²⁵Na in the d5/2–s1/2–d3/2 shell model with a Gaussian force

²⁵Na is modelled as three protons and six neutrons outside an inert ¹⁶O core, in the finite basis of the orbits 0d5/2, 1s1/2 and 0d3/2 at ε = 0, 0.9 and 5.1 MeV. They interact only through the force v exp(−r₁₂²/b²), for oscillator orbitals of length b, with v = −36, −24, −6 and 15 MeV in triplet-even, singlet-even, triplet-odd and singlet-odd states. Bound the ground-state energy E, the lowest of 23,558 levels.

After allowing for any numerical error, bounds are rounded outwards (lower ones down, upper ones up). Gaps come from the printed numbers, and each set of other percentages is rounded to sum to 100%, counting any unlisted rest.

Diagonal elements of the interaction V, in MeV:
d5/2–d5/2, J = 0…5: −2.16, −1.15, −0.92, −1.24, −0.55, −2.82
d5/2–s1/2, J = 2, 3: −0.69, −2.78 (T = 0) and −1.22, −0.28 (T = 1)
d5/2–d3/2, J = 1…4: −3.71, −2.22, −0.99, −2.82 (T = 0) and −0.43, −0.63, −0.21, −1.55 (T = 1)
s1/2–s1/2, J = 0, 1: −1.95, −2.93
s1/2–d3/2, J = 1, 2: −2.78, −1.39 (T = 0) and −0.28, −0.91 (T = 1)
d3/2–d3/2, J = 0…3: −1.58, −1.26, −0.58, −2.28
Between J = 0 pairs in d5/2, s1/2, d3/2, V ≈ [−2.16, −0.64, −1.41; −0.64, −1.95, −0.52; −1.41, −0.52, −1.58].

Average over all determinants of protons (d5/2)³, neutrons (d5/2)⁶. Pair counts times means of the unrounded V, isospin 0 then 1, are 10.5·(−2.0571) + 25.5·(−0.7784) for d5/2–d5/2. With Σε = 0, this centroid gives E ≤ −41.44.

H is the sum over 36 pairs of V + (ε₁ + ε₂)/8, whose lowest eigenvalues, with their (J, T), are at least −5.113 (1, 0), −3.654 (3, 0), −3.332 (0, 1) and −3.277 (2, 0). So E ≥ 36·(−5.113) ≥ −184.07. By Sasaki's bound one pair state holds at most (9 − 1)/2 = 4 pairs, so filling the multiplets gives E ≥ 12·(−5.113) + 24·(−3.654) ≥ −149.06.

Minimizing ⟨H⟩ over two-body density matrices that obey necessary conditions gives a lower bound. Coupled to good angular momentum, the matrix has 63 entries, with ⟨T²⟩ ≥ 15/4. D, Q and G require ⟨O†O⟩ ≥ 0 for O = aa, a†a† and a†a, and T1 and T2 require ⟨O†O + OO†⟩ ≥ 0 for a†a†a† and a†a†a, in blocks labelled by the rank and isospin of O. Where a row's optimum clearly violates a block not yet imposed, one is named. The last row gives up isospin averaging, to fix exactly Z = 3 valence protons.
conditions | blocks, largest size | E ≥ | gap | violated eigenvalue | time
D | 10, 5 | −138.65 | 1360% | G(2, 0): −2.9 | 40 ms
DQ | 20, 5 | −138.65 | 1360% | G(2, 0): −2.9 | 60 ms
DG | 22, 8 | −57.78 | 145% | T2(3/2, 1/2): −0.20 | 80 ms
DQG | 32, 8 | −57.78 | 145% | T2(3/2, 1/2): −0.20 | 90 ms
+T1 | 45, 22 | −56.17 | 121% | T2(5/2, 1/2): −0.15 | 0.3 s
+T2 | 60, 66 | −53.27 | 78% | – | 1 s
+sharp Z | 64, 130 | −50.56 | 37% | – | 23 s
From above, Hartree–Fock (0.2 s) gives −45.72 and diagonalization (23,558 states, 3 s) gives −48.10. So −50.56 ≤ E ≤ −48.10 MeV, with the lower bound from the +sharp Z row, whose own certificate isn't printed. Gaps to that upper bound are shares of 6.66 MeV, the trial state's gain below the centroid.

In the trial state, the DQG certificate's squares make up its gap of 9.68 MeV (G 77%, D 23%). Of its 12 G blocks, these matter most. Listed, from unrounded values, are the lowest eigenvalue at the DQ optimum, the MeV lost if the block is dropped, its squares' value in the trial state, and the main transitions in its leading square.
block | eigenvalue | loss | value | transitions
(1, 1) | −0.78 | 5.6 | 2.98 | 49% d3/2→d5/2, 22% d5/2→d5/2, 13% s1/2→s1/2
(1, 0) | −2.72 | 5.2 | 0.34 | 42% d3/2→d3/2, 32% d3/2→d5/2, 19% d5/2→d5/2
(2, 1) | −0.62 | 1.6 | 1.02 | 30% d3/2→s1/2, 28% d3/2→d5/2, 22% s1/2→d5/2
(3, 0) | −2.61 | 1.2 | 0.68 | 42% d3/2→d5/2, 26% d5/2→s1/2, 14% d3/2→d3/2
(2, 0) | −2.91 | 1.2 | 0.85 | 58% d3/2→s1/2, 18% s1/2→d5/2, 13% d5/2→s1/2
(3, 1) | −0.76 | 0.37 | 1.44 | 33% d3/2→d5/2, 26% d5/2→d5/2, 20% d5/2→s1/2
(0, 1) | 0.14 | 0.061 | 0.12 | 80% d3/2→d3/2, 14% d5/2→d5/2, 6% s1/2→s1/2

The orbits' occupations (uncertified), and the number of pairs in the fullest J = 0 isotriplet, with I the total spin:
optimum | d5/2 | s1/2 | d3/2 | pairs | ⟨I²⟩
DQ | 5.14 | 1.86 | 2.00 | 25.50 | −355.9
DQG | 5.84 | 2.07 | 1.09 | 1.95 | 0.3
+T1 | 5.30 | 2.27 | 1.43 | 1.59 | 0.02
+T2 | 5.80 | 2.31 | 0.89 | 1.90 | 1.1
Hartree–Fock | 5.94 | 2.42 | 0.63 | 1.27 | 17.8
diagonalization | 6.27 | 2.21 | 0.52 | 1.81 | 0.8

Neighbouring nuclei, with the same H, have these two lower bounds and upper bound:
nucleus | DQG | +T2, proton number fixed exactly | E ≤
²³Na | −40.74 | −37.36 | −34.88
²⁴Na | −49.09 | −43.98 | −40.68
²⁵Na | −57.78 | −50.56 | −48.10
²⁶Na | −66.51 | −57.22 | −54.24
²⁷Na | −74.63 | −64.04 | −61.99
Removing a neutron from ²⁵Na changes E by 4.12 to 9.88 MeV. E(²⁴Na) + E(²⁶Na) − 2E(²⁵Na) is between −5.00 and 6.20, which leaves its sign open.